Keeping one direction of a positive remainder for a hindered plane rotor

(a) A plane rotor has H = −d²/dθ² + V with V = −(1/4) cos θ − (1/2) cos 3θ, on 2π-periodic functions and in units of its rotational constant. E₀ is its lowest energy. Compare V with a solvable potential, then improve that bound by the Cauchy–Schwarz inequality.
(b) As in (a), with V = −(1/2) cos θ − (1/2) cos 3θ.

Bounds are rounded outwards (lower ones down, upper ones up). Percentages come from the rounded numbers as printed.

(a) The ground state has no node, so work among states even in θ. With c = cos θ ∈ [−1, 1], V = 5c/4 − 2c³.

Without V, H₀ has the levels n², with φ = 1 at energy e₀ = 0 and a gap Δ = 1 above it. The remainder P = V + 3/4 is nonnegative,
  V + 3/4 = −2c³ + 5c/4 + 3/4 = (1 − c)[2(c + 1/2)² + 1/4] ≥ 0
and dropping it gives E₀ ≥ −3/4.

Keep instead P ≥ |Pφ⟩⟨Pφ|/⟨P⟩ and H₀ ≥ e₀ + Δ(1 − |φ⟩⟨φ|). Their sum exceeds e₀ by at least the lower eigenvalue δ of a 2 × 2 matrix on the span of φ and Pφ, with trace Δ + ⟨P²⟩/⟨P⟩ and determinant Δ⟨P⟩. Averaging over the normalized measure, ⟨cⁿ⁺²⟩/⟨cⁿ⟩ = (n + 1)/(n + 2) and odd moments vanish, so ⟨c²⟩ = 1/2, ⟨c⁴⟩ = 3/8 and ⟨c⁶⟩ = 5/16. Then
  ⟨P⟩ = ⟨−2c³ + 5c/4 + 3/4⟩ = 3/4
  ⟨P²⟩ = ⟨4c⁶ − 5c⁴ − 3c³ + 25c²/16 + 15c/8 + 9/16⟩ = 5/4 − 15/8 + 25/32 + 9/16 = 23/32
  trace = 1 + (23/32)/(3/4) = 47/24 and determinant = 3/4
so E₀ ≥ −3/4 + δ = −3/4 + 47/48 − √((47/48)² − 3/4) = 11/48 − √481/48 > −0.228. From above, φ itself gives E₀ ≤ −3/4 + 3/4 = 0.

Take ψ = 1 + c/4, so that ψ′ = −(1/4) sin θ. With the same moments,
  norm = ⟨c²/16 + c/2 + 1⟩ = 1/32 + 1 = 33/32
  kinetic = ⟨−c²/16 + 1/16⟩ = −1/32 + 1/16 = 1/32
  potential = ⟨−c⁵/8 − c⁴ − 123c³/64 + 5c²/8 + 5c/4⟩ = −3/8 + 5/16 = −1/16
and E₀ ≤ (1/32 − 1/16)/(33/32) = −1/33 < −0.030.

So −0.228 ≤ E₀ ≤ −0.030, a gap of 28% of the zero-point energy (0.705). Numerically (uncertified) E₀ ≈ −0.0451. On the same scale the lower bounds −0.750 and −0.228 miss it by 100% and 26%, and the upper bounds 0.000 and −0.030 by 6.4% and 2.1%. The projection recovers 74% of what dropping P lost.

(b) With c = cos θ ∈ [−1, 1], V = c − 2c³.

Without V, H₀ has the levels n², with φ = 1 at energy e₀ = 0 and a gap Δ = 1 above it. The remainder P = V + 1 is nonnegative,
  V + 1 = −2c³ + c + 1 = (1 − c)[2(c + 1/2)² + 1/2] ≥ 0
and dropping it gives E₀ ≥ −1.

Averaging over the normalized measure, ⟨cⁿ⁺²⟩/⟨cⁿ⟩ = (n + 1)/(n + 2) and odd moments vanish, so ⟨c²⟩ = 1/2, ⟨c⁴⟩ = 3/8 and ⟨c⁶⟩ = 5/16. Then
  ⟨P⟩ = ⟨−2c³ + c + 1⟩ = 1
  ⟨P²⟩ = ⟨4c⁶ − 4c⁴ − 4c³ + c² + 2c + 1⟩ = 5/4 − 3/2 + 1/2 + 1 = 5/4
  trace = 1 + (5/4) = 9/4 and determinant = 1
so E₀ ≥ −1 + δ = −1 + 9/8 − √((9/8)² − 1) = 1/8 − √17/8 > −0.391. From above, φ itself gives E₀ ≤ −1 + 1 = 0.

Take ψ = 1 + c/2, so that ψ′ = −(1/2) sin θ. With the same moments,
  norm = ⟨c²/4 + c + 1⟩ = 1/8 + 1 = 9/8
  kinetic = ⟨−c²/4 + 1/4⟩ = −1/8 + 1/4 = 1/8
  potential = ⟨−c⁵/2 − 2c⁴ − 7c³/4 + c² + c⟩ = −3/4 + 1/2 = −1/4
and E₀ ≤ (1/8 − 1/4)/(9/8) = −1/9 < −0.111.

So −0.391 ≤ E₀ ≤ −0.111, a gap of 32% of the zero-point energy (0.868). Numerically (uncertified) E₀ ≈ −0.1317. On the same scale the lower bounds −1.000 and −0.391 miss it by 100% and 30%, and the upper bounds 0.000 and −0.111 by 15% and 2.4%. The projection recovers 70% of what dropping P lost. Temple's inequality can't use this φ and this gap, because ⟨P⟩ ≥ Δ.